A sum of squares for the cluster model in a field on an infinite chain with bonds up to third neighbours

Each site has a spin ½ with Pauli matrices X, Y, Z, and a string is a product of these. H is the sum of h over all shifts of the site numbers. Enclose the ground-state energy per site, e₀, for
  (a) h = −3Z₁Z₂Z₃X₄Z₅Z₆Z₇ − 2X₁
  (b) h = −2Z₁Z₂Z₃X₄Z₅Z₆Z₇ − 3Y₁

Bounds are rounded outwards (lower ones down, upper ones up). Unless stated otherwise, percentages come from the rounded numbers as printed.

(a) Giving each term its own lowest eigenvalue, e₀ ≥ −5. The aim is to write the energy as a constant plus squares A†A, whose means cannot be negative. H is unchanged by shifts. Average the ground state over them, and write ≃ between operators that then have equal means. In A†A, two strings with real coefficients leave a cross term only if they commute, and a relative factor i reverses that. Take
  A₁ = 2 − 3Z₂Z₃Z₄X₅Z₆Z₇Z₈ + Z₁Y₄Y₅Z₈ + iY₂Z₃Z₄X₅Z₆Z₇Z₈ + iZ₂Y₃Z₄X₅Z₆Z₇Z₈
    A₁†A₁ = 16 − 12Z₂Z₃Z₄X₅Z₆Z₇Z₈ + 4Z₁Y₄Y₅Z₈ − 6Z₁Z₂Z₃X₄Z₅Z₆Z₇ − 6X₂ − 6X₃ + 2X₂X₃ ≃ 16 − 18Z₁Z₂Z₃X₄Z₅Z₆Z₇ + 4Z₁Y₄Y₅Z₈ − 12X₁ + 2X₁X₂
  A₂ = 2Z₁Z₂Z₃X₄Z₅Z₆Y₇ − 2Z₂Z₃Z₄X₅Z₆Y₇Z₈ + Z₂Z₃Z₄X₅Z₆Z₇Y₈
    A₂² = 9 − 8Z₁Y₄Y₅Z₈ − 4X₇X₈ ≃ 9 − 8Z₁Y₄Y₅Z₈ − 4X₁X₂
Let W = 2A₁†A₁ + A₂², and compare it with the energy term by term:
operator | coefficient in W | in 12h
Z₁Z₂Z₃X₄Z₅Z₆Z₇ | 2·(−18) = −36 | −36
X₁ | 2·(−12) = −24 | −24
Z₁Y₄Y₅Z₈ | 2·4 − 8 = 0 | 0
X₁X₂ | 2·2 − 4 = 0 | 0
1 | 2·16 + 9 = 41 | 0
So 12h ≃ W − 41. As ⟨W⟩ ≥ 0, e₀ ≥ −41/12 ≥ −3.4167.

For an upper bound, take the uniform mixture with Z₁Z₂Z₃X₄Z₅Z₆Z₇ = Z₂Z₃Z₄X₅Z₆Z₇Z₈ = 1, repeated every two sites. Only products of the fixed strings have nonzero means, so ⟨X₁⟩ = ⟨X₂⟩ = 0. The terms of h and of its shift by 1 give e₀ ≤ [−3 − 3]/2 = −3.

Hence −3.4167 ≤ e₀ ≤ −3, a gap of 14% of the trial energy's depth below the spectrum's mean (at 0). A ring of 12 sites gives −3.138 (uncertified). Of the unrounded lower bound's slack in that ring, in shares rounded to add up, the squares in turn hold 68%, 32%.

(b) Term by term, e₀ ≥ −5. Average as before. Take
  A₁ = Z₁Z₂Z₃X₄Z₅Z₆Z₇ − 2Z₂Z₃Z₄X₅Z₆Z₇Z₈ − 2Y₇ + 2Y₈ + Z₁Y₄Y₅Z₈ + 2iZ₁Z₂Z₃X₄Z₅Z₆X₇ − 2iZ₂Z₃Z₄X₅Z₆X₇Z₈
    A₁†A₁ = 22 − 12Z₁Y₄Y₅Z₈ + 4Z₁Z₂Z₃X₄Z₅Z₆Z₇Y₈ + 10Z₂Z₃Z₄X₅Z₆Z₇Z₈ − 12Y₇ + 8Z₁Y₄Y₅Y₇Z₈ − 12Z₁Z₂Z₃X₄Z₅Z₆Z₇ − 8Y₇Y₈ + 8Z₂Z₃Z₄X₅Z₆X₇X₈ ≃ 22 − 12Z₁Y₄Y₅Z₈ + 4Z₁Z₂Z₃X₄Z₅Z₆Z₇Y₈ − 2Z₁Z₂Z₃X₄Z₅Z₆Z₇ − 12Y₁ + 8Z₁Y₄Y₅Y₇Z₈ − 8Y₁Y₂ + 8Z₁Z₂Z₃X₄Z₅X₆X₇
  A₂ = 6 − 11Z₁Z₂Z₃X₄Z₅Z₆Z₇ − 4Y₇ + 3Z₁Y₄Y₅Z₈ − 3iZ₁Z₂Z₃X₄Z₅Z₆X₇ − 5iZ₁Z₂Z₃X₄Z₅X₆Z₇ + 2iZ₂Z₃Z₄X₅Z₆Z₇X₈
    A₂†A₂ = 220 − 108Z₁Z₂Z₃X₄Z₅Z₆Z₇ − 114Y₇ + 36Z₁Y₄Y₅Z₈ − 66Z₂Z₃Z₄X₅Z₆Z₇Z₈ − 110Y₆ − 24Z₁Y₄Y₅Y₇Z₈ − 40Z₁Z₂Z₃X₄Z₅X₆X₇ + 16Z₂Z₃Z₄X₅Z₆X₇X₈ − 12Z₁Z₂Z₃X₄Z₅Z₆Z₇Y₈ + 30Y₆Y₇ ≃ 220 − 174Z₁Z₂Z₃X₄Z₅Z₆Z₇ − 224Y₁ + 36Z₁Y₄Y₅Z₈ − 24Z₁Y₄Y₅Y₇Z₈ − 24Z₁Z₂Z₃X₄Z₅X₆X₇ − 12Z₁Z₂Z₃X₄Z₅Z₆Z₇Y₈ + 30Y₁Y₂
Let W = 3A₁†A₁ + A₂†A₂:
operator | in W | in 90h
Z₁Z₂Z₃X₄Z₅Z₆Z₇ | 3·(−2) − 174 = −180 | −180
Y₁ | 3·(−12) − 224 = −260 | −270
Z₁Y₄Y₅Z₈ | 3·(−12) + 36 = 0 | 0
Z₁Z₂Z₃X₄Z₅Z₆Z₇Y₈ | 3·4 − 12 = 0 | 0
Z₁Y₄Y₅Y₇Z₈ | 3·8 − 24 = 0 | 0
Y₁Y₂ | 3·(−8) + 30 = 6 | 0
Z₁Z₂Z₃X₄Z₅X₆X₇ | 3·8 − 24 = 0 | 0
1 | 3·22 + 220 = 286 | 0
So 90h ≃ W − 286 − 10Y₁ − 6Y₁Y₂. As ⟨W⟩ ≥ 0 and no string's mean exceeds 1 in size, e₀ ≥ (−286 − 10 − 6)/90 = −151/45 ≥ −3.3556.

For an upper bound, take the state with Y₁ = Y₂ = 1, repeated every two sites. Then ⟨Z₁Z₂Z₃X₄Z₅Z₆Z₇⟩ = ⟨Z₂Z₃Z₄X₅Z₆Z₇Z₈⟩ = 0. The terms of h and of its shift by 1 give e₀ ≤ [−3 − 3]/2 = −3.

Hence −3.3556 ≤ e₀ ≤ −3, a gap of 12% of the trial energy's depth below the spectrum's mean (at 0). A ring of 12 sites gives −3.101. The squares hold 22%, 76%, and the leftover terms 2%.